Spectral gap of a quantum graph with 13 vertices and 20 wires

The wires are BF, BI, FH, JK of length 1; AB, AC, CJ, DF, DG, EH, IK, KM of length 2; EF of length 3; AD, AH, BE, BJ, CL, GI, GJ of length 4. The Hamiltonian is −d²/dx², with ψ continuous and outgoing slopes that add up to zero at each vertex, so λ₁ = 0. Bound the gap λ₂. How far does it rise when two vertices are merged?

Bounds are rounded outwards (lower ones down, upper ones up). Percentages and ratios come from the printed bounds.

Cutting CL or KM disconnects the graph, so rearrangement compares it only with an interval of the same length 51 (Nicaise): λ₂ ≥ π²/2601 ≥ 0.00379.

From above, take ψ linear on each wire, with A = 0, B = −1, C = 5, D = −2, E = −4, F = −3, G = −1, H = −3, I = −1, J = 2, K = 1, L = 12, M = 2.

wire | ℓ | ∫ψ′² | ∫ψ | ∫ψ²
AB | 2 | 1/2 | −1 | 2/3
AC | 2 | 25/2 | 5 | 50/3
AD | 4 | 1 | −4 | 16/3
AH | 4 | 9/4 | −6 | 12
BE | 4 | 9/4 | −10 | 28
BF | 1 | 4 | −2 | 13/3
BI | 1 | 0 | −1 | 1
BJ | 4 | 9/4 | 2 | 4
CJ | 2 | 9/2 | 7 | 26
CL | 4 | 49/4 | 34 | 916/3
DF | 2 | 1/2 | −5 | 38/3
DG | 2 | 1/2 | −3 | 14/3
EF | 3 | 1/3 | −21/2 | 37
EH | 2 | 1/2 | −7 | 74/3
FH | 1 | 0 | −3 | 9
GI | 4 | 0 | −4 | 4
GJ | 4 | 9/4 | 2 | 4
IK | 2 | 2 | 0 | 2/3
JK | 1 | 1 | 3/2 | 7/3
KM | 2 | 1/2 | 3 | 14/3
all | 51 | 589/12 | −2 | 507

With its mean removed, λ₂ ≤ (589/12)/(507 − (−2)²/51) = 10013/103412 ≤ 0.09683.

On all such functions, ∫ψ′² − 0.09∫ψ² has the diagonal (1.14, 2.64, 1.01, 1.01, 0.8133, 2.623, 0.7, 1.54, 1.54, 1.67, 1.85, 0.13, 0.44) and the off-diagonals −1.015 for ℓ = 1, −0.53 for ℓ = 2, −0.3783 for ℓ = 3 and −0.31 for ℓ = 4. Of its pivots 1.14, 2.39, 0.738, 0.883, 0.771, 1.38, 0.278, −1.76, 1.76, 1.49, 1.11, 0.011, 0.147, one is negative, so these functions' gap exceeds 0.09. The rest of a general ψ vanishes at the vertices, adds its energy without a cross term, and costs at least π²/16. By Cauchy–Schwarz, 1/λ₂ ≤ 1/0.09 + 16/π², so λ₂ ≥ 0.07854. Dividing the wires into equal elements, the same two arguments give:

length | nodes | lower | upper | width/upper | time
1 | 44 | 0.08412 | 0.08486 | 0.87% | 3 ms
1/2 | 95 | 0.08422 | 0.08441 | 0.23% | 9 ms
1/4 | 197 | 0.084250 | 0.084296 | 0.055% | 30 ms
1/8 | 401 | 0.084256 | 0.084268 | 0.014% | 0.2 s

On a wire of length ℓ, a solution of energy k² is fixed by its end values, which allows an exact count. The number of levels below k² is Σ⌊kℓ/π⌋ plus the number of negative Gaussian pivots of the vertex matrix with diagonal Σ cot kℓ and off-diagonals −1/sin kℓ.

Here every kℓ is below π, so only the pivots count.

k | pivots, A to M | count
0.29027 | 3.92, 8.24, 2.55, 3.03, 2.65, 4.76, 0.930, −6.46, 6.03, 5.13, 3.85, 0.0077, 0.0018 | 1
0.29028 | 3.92, 8.24, 2.55, 3.03, 2.65, 4.76, 0.930, −6.46, 6.03, 5.13, 3.85, 0.0077, −0.0051 | 2

The count alone gives 0.0842566 ≤ λ₂ ≤ 0.0842625, and its lower bound is 22 times the first one.

Merging is one constraint, so the new gap lies between λ₂ and λ₃. The same count gives λ₃ ≤ 0.1181, and is repeated for eight of the 78 pairs, starting where the trial ψ differs most.

merged | trial ψ at its vertices | new λ₂ ≥ | new λ₂ ≤ | change of midpoint
E with L | −4, 12 | 0.11791 | 0.11792 | +40%
C with E | 5, −4 | 0.11135 | 0.11136 | +32%
E with K | −4, 1 | 0.090418 | 0.090419 | +7.3%
A with F | 0, −3 | 0.093737 | 0.093738 | +11%
G with M | −1, 2 | 0.085664 | 0.085665 | +1.7%
F with I | −3, −1 | 0.086688 | 0.086689 | +2.9%
D with G | −2, −1 | 0.084837 | 0.084839 | +0.69%
J with M | 2, 2 | 0.084344 | 0.084345 | +0.10%

Among these, the largest rise is 40%, for E with L.